Temple's bound for H₈⁷⁺ as a piece of the simple cubic lattice

Nuclei 1–8, each of charge 1, are fixed at (0,0,0), (0,2,1), (1,0,0), (1,1,0), (1,1,1), (1,2,1), (2,0,0) and (2,2,1), in units of 2.5. An electron in ℝ³, at distances r₁, …, r₈ from them, has H = −½Δ − 1/r₁ − … − 1/r₈ in atomic units. We enclose its ground energy E from a trial function's mean ⟨H⟩ and variance σ².

Bounds are rounded outwards (lower ones down, upper ones up), and gaps come from the printed numbers. Each basis's ⟨H⟩ and Eckart's numerator are rounded up, and ρ and Eckart's denominator down.

The point group C₂h makes the sites within {1,2,7,8}, {3,6} and {4,5} equivalent. The distances, which the sums use unrounded, are
site | to 1 | to 2 | to 3 | to 4 | to 5 | to 6 | to 7 | to 8 | others' charge/distance, summed | ⟨H⟩ in its 1s orbital
1 | 0 | 5.59 | 2.5 | 3.54 | 4.33 | 6.12 | 5 | 7.5 | 1.59 | −2.08
3 | 2.5 | 6.12 | 0 | 2.5 | 3.54 | 5.59 | 2.5 | 6.12 | 1.99 | −2.46
4 | 3.54 | 4.33 | 2.5 | 0 | 2.5 | 3.54 | 3.54 | 4.33 | 2.11 | −2.59

The ground state has no node, so the group leaves it unchanged, and all trial functions below are invariant too. If ρ is at most the next level of that symmetry, then ⟨(H−E)(H−ρ)⟩ ≥ 0, so E ≥ ⟨H⟩ − σ²/(ρ − ⟨H⟩) once ⟨H⟩ < ρ. Birman–Schwinger with N Sturmian shells on each of the 8 sites and a bounded tail certifies these floors under the first three such levels:
N | lowest | second | third | time
2 | −5.57 | −5.56 | −5.55 | 20 ms
4 | −3.18 | −3.02 | −2.91 | 30 ms
6 | −2.86 | −2.52 | −2.22 | 80 ms
8 | −2.81 | −2.39 | −2.02 | 0.2 s
12 | −2.795 | −2.348 | −1.949 | 3.5 s
So take ρ = −2.35.

As a first trial function u, add up
e^(−0.5rᵢ²) + e^(−3rᵢ²) for i = 1,2,7,8;
5e^(−0.5rᵢ²) + 3e^(−3rᵢ²) for i = 3,6;
e^(−0.1rᵢ²) + 10e^(−0.5rᵢ²) + 6e^(−3rᵢ²) for i = 4,5.
With T = −½Δ and V = T − H, normalized u has ⟨T⟩ = 0.461, ⟨V⟩ = 3.197, ‖Tu‖² = 0.833, 2⟨Tu,Vu⟩ = 4.222 and ⟨V²⟩ = 11.193. So ⟨H⟩ is in [−2.736, −2.735] and σ² = ‖Hu‖² − ⟨H⟩² ≈ 0.833 − 4.222 + 11.193 − 7.485, from unrounded integrals, is at most 0.320, which gives E ≥ −2.736 − 0.320/0.385 ≥ −3.57.

Now give each site Gaussians with exponents 0.025×2.5ʲ, j = 0–31 for s, 1–10 for p, 1–6 for d and 2–4 for f, and keep their combinations of that symmetry; the interval integrals take 18 s. Temple uses the Ritz vector, and Lehmann's bound is Temple's maximized over the basis, which grows in j or in angular momentum, whichever gives the smaller σ². The split is the percentage of σ² within 0.12 of a site, from 0.12 to 1.2, and beyond 1.2 (uncertified).
basis | size | ⟨H⟩ | σ² ≤ | split | Temple | Lehmann | its gap/(−E)
s, j≤3 | 12 | −2.708 | 0.372 | 34/51/15 | −3.75 | −3.64 | 33%
s, j≤6 | 21 | −2.751 | 0.256 | 70/18/12 | −3.39 | −3.29 | 19%
s, j≤10 | 33 | −2.753 | 0.0958 | 43/24/33 | −3.00 | −2.97 | 7.8%
sp, j≤10 | 103 | −2.7893 | 0.0398 | 94/2/4 | −2.880 | −2.874 | 3.0%
sp, j≤15 | 118 | −2.7893 | 0.00623 | 62/15/23 | −2.804 | −2.803 | 0.49%
sp, j≤20 | 133 | −2.78933 | 0.00283 | 17/32/51 | −2.7958 | −2.7952 | 0.21%
spd, j≤20 | 199 | −2.78998 | 0.000547 | 72/10/18 | −2.7913 | −2.7912 | 0.044%
spd, j≤25 | 214 | −2.789981 | 0.000194 | 21/29/50 | −2.79043 | −2.79040 | 0.015%
spdf, j≤25 | 259 | −2.790008 | 5.66×10⁻⁵ | 73/14/13 | −2.79014 | −2.79013 | 0.0044%
spdf, j≤31 | 277 | −2.7900084 | 1.89×10⁻⁵ | 20/42/38 | −2.790052 | −2.790044 | 0.0013%
In the last row Temple's bound is 1.89×10⁻⁵/0.440 ≈ 4.3×10⁻⁵ under ⟨H⟩, and beats the Sturmian floor −2.795.

Raising the top exponent from 238 to 23283 divides σ² by 6.4 and lifts Temple's bound by 0.076, while the unrounded ⟨H⟩ moves by 6×10⁻⁶. A missing cusp costs variance in proportion to (charge × ψ)² at the site. The best ψ has |ψ| = 0.042 at {1,2,7,8}, |ψ| = 0.18 at {3,6} and |ψ| = 0.36 at {4,5}, which, counting every site, predicts shares of 2%, 20% and 78%; within 0.12 of the sites, the row sp, j≤10 has 2%, 19% and 79% (rounded to total 100%).

Leaving out some of the 277 functions moves the two unrounded bounds as follows:
left out | ⟨H⟩ rises by | Lehmann falls by
j>10 | 5.9×10⁻⁶ | 0.078
exponents up to 0.0625 | 5.7×10⁻⁸ | 5.6×10⁻⁷
p | 0.0016 | 0.015
d | 0.00032 | 0.0026
f | 2.7×10⁻⁵ | 0.00027
those on {1,2,7,8} | 0.0013 | 0.0017
those on {3,6} | 0.0090 | 0.0060
those on {4,5} | 0.045 | 0.035

The second level's floor from N = 4, −3.02, is under E itself and can't serve as ρ. With ρ = −2.52 from N = 6, Temple's last gap would be 7.0×10⁻⁵ in place of 4.3×10⁻⁵. Ignoring symmetry, ρ couldn't exceed the first excited level, about −2.566 (uncertified), which would widen the gap at least 1.9-fold. Lehmann's method with two levels under ρ = −1.95 gives E ≥ −2.790027. Its floor for the second level of this symmetry, with the second Ritz value, puts that level in [−2.335980, −2.335927], which is [0.454028, 0.454100] above E. By Eckart's inequality, at most (⟨H⟩ − E)/(ρ − E) ≤ 1.9×10⁻⁵/0.440 ≤ 4.4×10⁻⁵ of the last Ritz vector's squared norm lies outside the true state. Altogether −2.790027 ≤ E ≤ −2.7900084.